Casimir bounds for a Heisenberg magnet on an infinite decorated chain of three sites per cell

Site i has spin sᵢ and spin vector Sᵢ (ħ = 1). H is the sum of h over all shifts of the site numbers by multiples of 3. Enclose the ground-state energy per cell, e₀, for
  (a) h = S₁·S₃ + 2S₁·S₄ + S₁·S₅ + S₂·S₃ + S₃·S₆, with all spins 3/2
  (b) h = 2S₁·S₃ + 3S₁·S₄ + 4S₁·S₅ + 2S₂·S₃ + 4S₃·S₆, with all spins 3/2
  (c) h = S₁·S₃ + S₁·S₄ + S₁·S₅ + S₂·S₃ + S₃·S₆, with spin 3/2 on sites 1 and 3; 1/2 on site 2
  (d) h = 4S₁·S₃ + 4S₁·S₄ + S₁·S₅ + 4S₂·S₃ + S₃·S₆, with all spins 1

(a) Giving each term its own lowest eigenvalue, e₀ ≥ −45/2. Larger blocks can do better, and the addition of angular momenta solves some of them. Translates of a term count as the same term.

If the spins of two groups of sites add up to p ≥ q, the scalar product of their spin vectors is at least −q(p + 1). Allowing stars (a site with some of its neighbours), write h as the sum of the left sides in
  (1/2)S₂·S₃ ≥ −(1/2)·(3/2)·(5/2) = −15/8
  S₄·(S₁ + S₆ + S₇ + S₈) ≥ −(3/2)·7 = −21/2
  (1/2)S₆·(S₃ + S₅ + S₉) ≥ −(1/2)·(3/2)·(11/2) = −33/8
The shared terms add up: 1/2 + 1/2 = 1 for S₂·S₃; 1·2 = 2 for S₁·S₄; (1/2)·2 = 1 for S₃·S₆. So e₀ ≥ −33/2 = −16.5. Allowing bipartite blocks (two groups with every bond between them) gains nothing.

For an upper bound, take the state, repeated every six sites, with
  S₁ᶻ = S₂ᶻ = S₆ᶻ = −3/2, S₃ᶻ = S₄ᶻ = S₅ᶻ = 3/2
A bond between separate factors of the state gives ⟨Sᵢᶻ⟩⟨Sⱼᶻ⟩. Two cells give e₀ ≤ [(−3/2)·(3/2) + 2·(−3/2)·(3/2) + (−3/2)·(3/2) + (−3/2)·(3/2) + (3/2)·(−3/2) + (3/2)·(−3/2) + 2·(3/2)·(−3/2) + (3/2)·(−3/2) + (3/2)·(−3/2) + (−3/2)·(3/2)]/2 = −27/2 = −13.5.

Hence −16.5 ≤ e₀ ≤ −13.5, a gap of 22% of the trial energy's depth below the spectrum's mean (at 0).

(b) Term by term, e₀ ≥ −225/4.

Allowing stars, write h as the sum of the left sides in
  (5/2)S₁·S₅ ≥ −(5/2)·(3/2)·(5/2) = −75/8
  (3/2)S₄·(S₁ + S₆ + S₇ + S₈) ≥ −(3/2)·(3/2)·7 = −63/4
  (3/2)S₆·(S₃ + S₅ + S₉) ≥ −(3/2)·(3/2)·(11/2) = −99/8
  (1/2)S₆·(S₃ + S₄ + S₅ + S₉) ≥ −(1/2)·(3/2)·7 = −21/4
Here 5/2 + 3/2 = 4 for S₁·S₅; (3/2)·2 = 3 for S₁·S₄; 3/2 + 1/2 = 2 for S₁·S₃, S₂·S₃; (3/2)·2 + (1/2)·2 = 4 for S₃·S₆. So e₀ ≥ −171/4 = −42.75. Allowing bipartite blocks gains nothing.

For an upper bound, take the state, repeated every six sites, with
  S₁ᶻ = S₂ᶻ = S₆ᶻ = 3/2, S₃ᶻ = S₄ᶻ = S₅ᶻ = −3/2
Two cells give e₀ ≤ [2·(3/2)·(−3/2) + 3·(3/2)·(−3/2) + 4·(3/2)·(−3/2) + 2·(3/2)·(−3/2) + 4·(−3/2)·(3/2) + 2·(−3/2)·(3/2) + 3·(−3/2)·(3/2) + 4·(−3/2)·(3/2) + 2·(−3/2)·(3/2) + 4·(3/2)·(−3/2)]/2 = −135/4 = −33.75.

Hence −42.75 ≤ e₀ ≤ −33.75, a gap of 27% of the trial energy's depth below the spectrum's mean (at 0).

(c) Term by term, e₀ ≥ −55/4.

Allowing stars, write h as the sum of the left sides in
  (1/2)S₄·(S₁ + S₆ + S₇ + S₈) ≥ −(1/2)·(3/2)·6 = −9/2
  (1/2)S₅·(S₁ + S₆) ≥ −(1/2)·(1/2)·4 = −1
  (1/2)S₆·(S₃ + S₄ + S₅ + S₉) ≥ −9/2
Here (1/2)·2 = 1 for S₁·S₄, S₃·S₆; 1/2 + 1/2 = 1 for S₁·S₃, S₁·S₅, S₂·S₃. So e₀ ≥ −10. Allowing bipartite blocks gains nothing.

For an upper bound, take the state, repeated every six sites, with
  S₁ᶻ = S₆ᶻ = −3/2, S₂ᶻ = −1/2, S₃ᶻ = S₄ᶻ = 3/2, S₅ᶻ = 1/2
Two cells give e₀ ≤ [(−3/2)·(3/2) + (−3/2)·(3/2) + (−3/2)·(1/2) + (−1/2)·(3/2) + (3/2)·(−3/2) + (3/2)·(−3/2) + (3/2)·(−3/2) + (3/2)·(−1/2) + (1/2)·(−3/2) + (−3/2)·(3/2)]/2 = −33/4 = −8.25.

Hence −10 ≤ e₀ ≤ −8.25, a gap of 21% of the trial energy's depth below the spectrum's mean (at 0).

(d) Term by term, e₀ ≥ −28.

Allowing stars, write h as the sum of the left sides in
  2S₂·S₃ ≥ −2·1·2 = −4
  S₄·(S₁ + S₆ + S₇) ≥ −1·4 = −4
  S₄·(S₁ + S₆ + S₇ + S₈) ≥ −1·5 = −5
  (3/2)S₃·(S₁ + S₂) ≥ −(3/2)·1·3 = −9/2
  (1/2)S₆·(S₃ + S₄ + S₅ + S₉) ≥ −(1/2)·1·5 = −5/2
Here 2 + 3/2 + 1/2 = 4 for S₂·S₃; 1·2 + 1·2 = 4 for S₁·S₄; 1 + 1 + 3/2 + 1/2 = 4 for S₁·S₃; (1/2)·2 = 1 for S₃·S₆. So e₀ ≥ −20. Allowing bipartite blocks gains nothing.

For an upper bound, take the state, repeated every six sites, with
  S₁ + S₂ (spin 2) and S₃ coupled to spin 1 down, with scalar product −3 and ⟨S₁ᶻ⟩ = ⟨S₂ᶻ⟩ = −3/4, ⟨S₃ᶻ⟩ = 1/2
  S₆ and S₄ + S₅ (spin 2) coupled to spin 1 up, with scalar product −3 and ⟨S₄ᶻ⟩ = ⟨S₅ᶻ⟩ = 3/4, ⟨S₆ᶻ⟩ = −1/2
In a group of sites at its largest spin p, Sᵢ acts as sᵢ/p times the group's spin, and an inner bond gives sᵢsⱼ. The moments follow from a rule: if spins p and q are coupled to total spin S with Sᶻ = S, the first has the mean z component [S(S+1) + p(p+1) − q(q+1)]/(2S + 2). Two cells give e₀ ≤ [4·(−3/2) + 4·(−3/4)·(3/4) + (−3/4)·(3/4) + 4·(−3/2) + (1/2)·(−1/2) + 4·(−3/2) + 4·(3/4)·(−3/4) + (3/4)·(−3/4) + 4·(−3/2) + (−1/2)·(1/2)]/2 = −241/16 = −15.0625.

Hence −20 ≤ e₀ ≤ −15.0625, a gap of 33% of the trial energy's depth below the spectrum's mean (at 0). A ring of 9 sites gives −15.772 (uncertified).